Weighted cluster bounds for the t–J model on the dimerized chain at n = 1/3

Spin-½ electrons move on an infinite one-dimensional lattice with sites A and B in each cell, and the operators c are projected so that no site is doubly occupied. Each cell's bonds, with the far end's cell offset in brackets, are of two types:
  α (strong): A–B, with t = 1, J = 1.5
  β (weak): B–A(1), with t = 0.8, J = 0.96
Each site has two bonds.

  H = Σ_bonds [−t T_ij + J(S_i·S_j − (1/4) n_i n_j)],

with T_ij = Σ_σ (c†_iσ c_jσ + h.c.), n_i = n_i↑ + n_i↓ and S_i the spin at i. There are n = 1/3 electrons per site, or 2/3 per cell, and e is the ground-state energy per site. How well do clusters of 2 to 10 sites bound e from below?

Bounds are rounded outwards (lower ones down, upper ones up), and a tiny safety margin can shift even round values. Unless stated otherwise, gaps and percentages come from the printed numbers.

Single bonds. Sharing each site's terms equally among its bonds writes H − μ Σ n_i, with μ = −1.6, as a sum of two-site operators h.
  α, 1 per cell: h = −T_12 + 1.5 S_1·S_2 − 0.375 n_1 n_2 + 0.8(n_1 + n_2). With N = 0 to 2 electrons the lowest levels are 0, −0.2 and 0.1.
  β, 1 per cell: h = −0.8 T_12 + 0.96 S_1·S_2 − 0.24 n_1 n_2 + 0.8(n_1 + n_2). The levels are 0, 0 and 0.64.
A cell has ⟨Σ n_i⟩ = 2/3, so e ≥ [−0.2 + 0 − 1.6 × 2/3]/2 ≥ −0.6334.

Upper bounds come from trial states. Uncorrelated sites, filled at random, have energy −41/1200. A Fermi sea with one fixed spin direction on each site (a net spin of 0.17 per site) gives e ≤ −0.49778. Matrix-product states of bond dimension 16, 40 and 100 give e ≤ −0.53960, −0.54047 and −0.54061. A gap is the distance from a lower bound to −0.54061, relative to the energy −41/1200 + 0.54061 ≈ 0.50644 gained over the uncorrelated sites.

Anderson's clusters. Averaging a ground state over the lattice's symmetries keeps its energy and gives equivalent terms equal means. All sites are equivalent. So if a cluster operator h has the same total coefficient, for each type of term, as one cell of H − μ Σ n_i, then 2e − (2/3)μ = ⟨h⟩, which is at least the lowest level λ of h over all sectors of particle number and Sᶻ. Each bound has its own best μ, and a cluster's means refer to a mixture of the lowest states of h with the right density. The table gives the lower bound on e when each total is shared equally, and when the shares are optimized. Sites are named by position, so B1 is site B of cell 1.
row | sites | bonds | largest sector | equal weights | optimized | gap | seconds
(a) | A0 B0 A1 | 1α 1β | 6 | −0.64032 | −0.60001 | 12% | <0.1
(b) | A0 B0 A1 B1 | 2α 1β | 12 | −0.62679 | −0.57248 | 6.3% | <0.1
(c) | A0 B0 A1 B1 A2 | 2α 2β | 30 | −0.60069 | −0.56665 | 5.1% | 0.1
(d) | A0 B0 A1 B1 A2 B2 | 3α 2β | 90 | −0.60855 | −0.56662 | 5.1% | 0.1
(e) | A0 B0 A1 B1 A2 B2 A3 | 3α 3β | 210 | −0.58162 | −0.55539 | 2.9% | 0.4
(f) | A0 B0 A1 B1 A2 B2 A3 B3 | 4α 3β | 560 | −0.57529 | −0.55090 | 2.0% | 0.5
(g) | A0 B0 A1 B1 A2 B2 A3 B3 A4 | 4α 4β | 1680 | −0.57379 | −0.54933 | 1.7% | 2
(h) | A0 B0 A1 B1 A2 B2 A3 B3 A4 B4 | 5α 4β | 4200 | −0.56784 | −0.54759 | 1.4% | 6
With equal weights (d) loses to some smaller cluster. Optimized, (c) with 5 sites beats every equal-weight row.

Number the sites as listed, from 1. Row (a) has bonds α 12, β 23. Its optimized weights, at μ = −1.28, round to
  h = −T_12 − 0.8 T_23 + 1.5 S_1·S_2 + 0.96 S_2·S_3 − 0.375 n_1 n_2 − 0.24 n_2 n_3 + 0.65 n_1 + 1.46 n_2 + 0.45 n_3.
With 0, 1, 2, … electrons the lowest levels are about 0.00, −0.347, −0.344, 0.67. The proved minimum gives e ≥ [−0.34668 − 1.28 × 2/3]/2 ≥ −0.60001.

Row (c) has bonds α 12 34, β 23 45. Its optimized weights, at μ = −1.53, round to
  h = −0.35 T_12 − 0.65 T_34 − 0.49 T_23 − 0.31 T_45 + 0.66 S_1·S_2 + 0.84 S_3·S_4 + 0.52 S_2·S_3 + 0.44 S_4·S_5 − 0.065 n_1 n_2 − 0.31 n_3 n_4 − 0.17 n_2 n_3 − 0.07 n_4 n_5 + 0.32 n_1 + 0.71 n_2 + 0.95 n_3 + 0.82 n_4 + 0.26 n_5.
The levels are about 0.00, −0.115, −0.113, 0.08, 0.42, 1.22. The proved minimum gives e ≥ [−0.11483 − 1.53 × 2/3]/2 ≥ −0.56742. A separate certificate, not shown, has less rounded coefficients, and its own minimum over all particle numbers gives −0.56665.

Row (d) has bonds α 12 34 56, β 23 45. Its optimized weights, at μ = −1.34, round to
  h = −0.38(T_12 + T_56)/2 − 0.62 T_34 − 0.8(T_23 + T_45)/2 + 0.67(S_1·S_2 + S_5·S_6)/2 + 0.83 S_3·S_4 + 0.96(S_2·S_3 + S_4·S_5)/2 − 0.11(n_1 n_2 + n_5 n_6)/2 − 0.265 n_3 n_4 − 0.24(n_2 n_3 + n_4 n_5)/2 + 0.22(n_1 + n_6)/2 + 0.86(n_2 + n_5)/2 + 1.6(n_3 + n_4)/2.
The levels are about 0.00, −0.17, −0.240, −0.209, −0.12, 0.23, 0.84. The proved minimum gives e ≥ [−0.23992 − 1.34 × 2/3]/2 ≥ −0.56663. A separate certificate with less rounded coefficients gives −0.56662.

Row (f) has bonds α 12 34 56 78, β 23 45 67. In its certificate, at μ = −1.35, h is the sum over rows of the coefficient times the average of the operators.
operators | equal share | mean at equal shares (uncertified) | optimized coefficient, rounded
T_ij on α bonds, total −1:
  T_12, T_78 | 1/2 | 0.44 | −0.25
  T_34, T_56 | 1/2 | 0.53 | −0.75
T_ij on β bonds, total −0.8:
  T_23, T_67 | 2/3 | 0.65 | −0.45
  T_45 | 1/3 | 0.64 | −0.35
S_i·S_j on α bonds, total 1.5:
  S_1·S_2, S_7·S_8 | 1/2 | −0.01 | 0.48
  S_3·S_4, S_5·S_6 | 1/2 | −0.08 | 1.02
n_i n_j on α bonds, total −0.375:
  n_1 n_2, n_7 n_8 | 1/2 | 0.01 | −0.065
  n_3 n_4, n_5 n_6 | 1/2 | 0.13 | −0.31
S_i·S_j on β bonds, total 0.96:
  S_2·S_3, S_6·S_7 | 2/3 | −0.04 | 0.59
  S_4·S_5 | 1/3 | −0.05 | 0.37
n_i n_j on β bonds, total −0.24:
  n_2 n_3, n_6 n_7 | 2/3 | 0.06 | −0.12
  n_4 n_5 | 1/3 | 0.08 | −0.12
n_i, total 2.7:
  n_1, n_8 | 1/4 | 0.15 | 0.18
  n_2, n_7 | 1/4 | 0.37 | 0.52
  n_3, n_6 | 1/4 | 0.41 | 0.91
  n_4, n_5 | 1/4 | 0.41 | 1.09
The levels are about 0.00, −0.13, −0.200, −0.203, −0.185, −0.09, 0.08, 0.42, 0.87. The proved minimum gives e ≥ [−0.20257 − 1.35 × 2/3]/2 ≥ −0.55129. A separate certificate with less rounded coefficients gives −0.55090. Equal weights let ⟨n_4⟩ exceed ⟨n_1⟩ by 0.26, and the optimum brings both to about 0.33.

Reweighting (f) gains 0.02439, or 70% of its gap at equal weights. By the unrounded bounds of separate runs, reweighting only n_i gives 84% of that gain, only n_i n_j gives 45%, only S_i·S_j gives 38% and only T_ij gives 5%. Reweighting all but n_i gives 62%, all but n_i n_j gives over 99%, all but S_i·S_j gives 99% and all but T_ij gives 94%.

The gap 0.01029 of (f) splits among the terms of H by the difference of their uncertified means:
term | coefficient per site | mean in the bound | in the best trial state | part of the gap
T_ij on α bonds | −0.5 | 0.54337 | 0.53502 | 0.00418
T_ij on β bonds | −0.4 | 0.54534 | 0.52808 | 0.00690
S_i·S_j on α bonds | 0.75 | −0.03747 | −0.03751 | −0.00003
n_i n_j on α bonds | −0.1875 | 0.05518 | 0.05753 | −0.00044
S_i·S_j on β bonds | 0.48 | −0.03393 | −0.03353 | 0.00019
n_i n_j on β bonds | −0.12 | 0.05285 | 0.05720 | −0.00052
These approximate parts add up to 0.01028.

Result: −0.54759 ≤ e ≤ −0.54061, a gap of 1.4%. The lower bound comes from row (h), by a separate certificate that is not shown. The best mean-field energy found, −0.49778, is too high by 0.04283 to 0.04981.